A quantum dot of 14 unit cubes in two layers

Layer 1:
A · · ·
B C D E
F G · ·

Layer 2:
· · H ·
I J K ·
L M N ·

Layers are stacked along z, with x to the right and y up the page. Bound the lowest eigenvalue λ of the continuum −∇² in the union of A to N, with ψ = 0 on its surface. How much does λ rise when one cube is removed?

Bounds, including those on each rise, are rounded outwards (lower ones down, upper ones up). Gaps and rises come from the printed bounds.

Enlarging the dot lowers λ, so the enclosing 4×3×2 box gives λ ≥ π²(1/16 + 1/9 + 1/4) ≥ 4.180. The ball of the same volume 14, with a radius just under 1.4952, lies lower too (Faber–Krahn), so λ ≥ π²/1.4952² ≥ 4.414. Along a wall-to-wall chord of length ℓ, the kinetic energy is at least π²/ℓ² per unit probability. Summed over the axis-parallel chords through a point, 1/ℓ² is 1/16 + 1/9 + 1/4 = 61/144 in B; 1/9 + 1/9 + 1/4 = 17/36 in K; 1/16 + 1/4 + 1/4 = 9/16 in C; 1/9 + 1/4 + 1/4 = 11/18 in F, I, J, L and M; 1/4 + 1/4 + 1/4 = 3/4 in G; 1/9 + 1/9 + 1 = 11/9 in N; and no less in A, D, E and H. So λ ≥ 61π²/144 ≥ 4.180.

A plane section, which costs at least its own lowest level (certified separately), can replace two of the chords. Each cube then pays for its section and for the chord normal to it.

normal | sections and their lower bounds | a cheapest cube | λ ≥
x | ABFIL 4.69; CGJM 4.93; DHKN 8.10; E 19.73 | B: 4.69 + π²/16 | 5.30
y | BCDEIJK 3.49; FGLMN 4.69; A, H 19.73 | B: 3.49 + π²/9 | 4.58
z | HIJKLMN 3.47; ABCDEFG 4.47 | I: 3.47 + π²/4 | 5.93

The inscribed 2×2×2 box BCFGIJLM gives λ ≤ 3π²/4 ≤ 7.403. A better trial state mixes the normalized ground states of four boxes, each extended by zero: u₁ on BCFGIJLM (2×2×2, level 7.403), u₂ on BCDIJK (3×1×2, level 13.44), u₃ on IJKLMN (3×2×1, level 13.44) and u₄ on ABF (1×3×1, level 20.84). Where they overlap, (∫uᵢuⱼ, ∫∇uᵢ·∇uⱼ) is (0.486, 2.94) for u₁u₂ and u₁u₃; (0.291, 1.77) for u₁u₄; (0.360, 2.18) for u₂u₃; (0.153, 0.718) for u₂u₄. These are rounded to the safe side, and ψ = 20u₁ + 2u₂ + 2u₃ + u₄ has ∫ψ² ≥ 501.892 and ∫|∇ψ|² ≤ 3651.072, so λ ≤ 7.275.

Hersch's method gives each shared face its own number p, and adds p∫ψ² over that face to the energy on one side and −p∫ψ² on the other, which changes nothing in total. Each cube then separates into intervals with these Robin coefficients at their ends (∞ at walls), and λ is at least the lowest cube's level. The table gives each interval's two coefficients and its ground state, with rounded constants and coordinates measured within the cube, and adds up the exact levels, each rounded down.

cube | x ends: ground state | y | z | level ≥
A | (∞, ∞): sin(πx) | (−3.6, ∞): sinh(3.59(1−y)) | (∞, ∞): sin(πz) | 9.86 − 12.93 + 9.86 = 6.79
B | (∞, 0): sin(πx/2) | (0, 3.6): cos(1.24y) | (∞, 0.1): sin(1.63z) | 2.46 + 1.53 + 2.66 = 6.65
C | (0, 1.9): cos(1.06x) | (0.4, ∞): sin(1.79(1−y)) | (∞, −0.1): sin(1.50z) | 1.12 + 3.20 + 2.26 = 6.58
D | (−1.9, 3.6): sinh(1.87(1−x) + 0.58) | (∞, ∞): sin(πy) | (∞, −0.9): sin(0.542z) | −3.51 + 9.86 + 0.29 = 6.64
E | (−3.6, ∞): sinh(3.59(1−x)) | (∞, ∞): sin(πy) | (∞, ∞): sin(πz) | −12.93 + 9.86 + 9.86 = 6.79
F | (∞, −0.4): sin(1.26x) | (∞, 0): sin(πy/2) | (∞, 0.1): sin(1.63z) | 1.59 + 2.46 + 2.66 = 6.71
G | (0.4, ∞): sin(1.79(1−x)) | (∞, −0.4): sin(1.26y) | (∞, −0.3): sin(1.35z) | 3.20 + 1.59 + 1.82 = 6.61
H | (∞, ∞): sin(πx) | (−3.6, ∞): sinh(3.59(1−y)) | (∞, ∞): sin(πz) | 9.86 − 12.93 + 9.86 = 6.79
I | (∞, −0.3): sin(1.35x) | (0, ∞): cos(πy/2) | (−0.1, ∞): sin(1.50(1−z)) | 1.82 + 2.46 + 2.26 = 6.54
J | (0.3, 1): cos(1.04x − 0.28) | (0.2, ∞): sin(1.69(1−y)) | (0.1, ∞): sin(1.63(1−z)) | 1.08 + 2.85 + 2.66 = 6.59
K | (−1, ∞): (1−x) | (0.8, 3.6): sin(1.61(1−y) + 0.42) | (0.9, ∞): sin(1.99(1−z)) | 2.59 + 3.97 = 6.56
L | (∞, −0.3): sin(1.35x) | (∞, 0): sin(πy/2) | (−0.1, ∞): sin(1.50(1−z)) | 1.82 + 2.46 + 2.26 = 6.54
M | (0.3, 2): sin(1.25(1−x) + 0.56) | (∞, −0.2): sin(1.43y) | (0.3, ∞): sin(1.74(1−z)) | 1.55 + 2.05 + 3.03 = 6.63
N | (−2, ∞): sinh(1.92(1−x)) | (∞, −0.8): sin(0.759y) | (∞, ∞): sin(πz) | −3.67 + 0.57 + 9.86 = 6.76

Hence λ ≥ 6.54, set by I and L, which beats the planes' 5.93. Subdividing tightens this. Each row below uses the optimal p on its grid for the lower bound, and Rayleigh–Ritz with piecewise triquadratic functions for the upper one. Graded parts grow as 1:3:5 from both ends.

parts per side | numbers p | functions | lower | upper | gap/upper | time
1 | 20 | 43 | 6.62 | 7.01 | 5.6% | 10 ms
2 equal | 248 | 583 | 6.71 | 6.91 | 2.9% | 60 ms
4 equal | 2336 | 5839 | 6.795 | 6.888 | 1.4% | 0.7 s
4 graded | 2336 | 5839 | 6.820 | 6.882 | 0.90% | 0.7 s
6 graded | 8280 | 21143 | 6.846 | 6.878 | 0.47% | 9.9 s

Removing a cube can only raise λ. The same method encloses the new level, here for seven of the cubes, favouring the well-occupied ones, beside the (uncertified) probability that each held before. Rises are measured from [6.846, 6.878].

removed | probability | lower | upper | rise
C | 15% | 10.01 | 10.26 | 45% to 50%
D, which cuts off E | 0.8% | 7.071 | 7.113 | 2.8% to 4.0%
F | 9.3% | 8.62 | 8.87 | 25% to 30%
G | 11% | 9.57 | 9.83 | 39% to 44%
I | 10% | 8.88 | 9.19 | 29% to 35%
J | 17% | 10.16 | 10.40 | 47% to 52%
M | 14% | 9.77 | 10.04 | 42% to 47%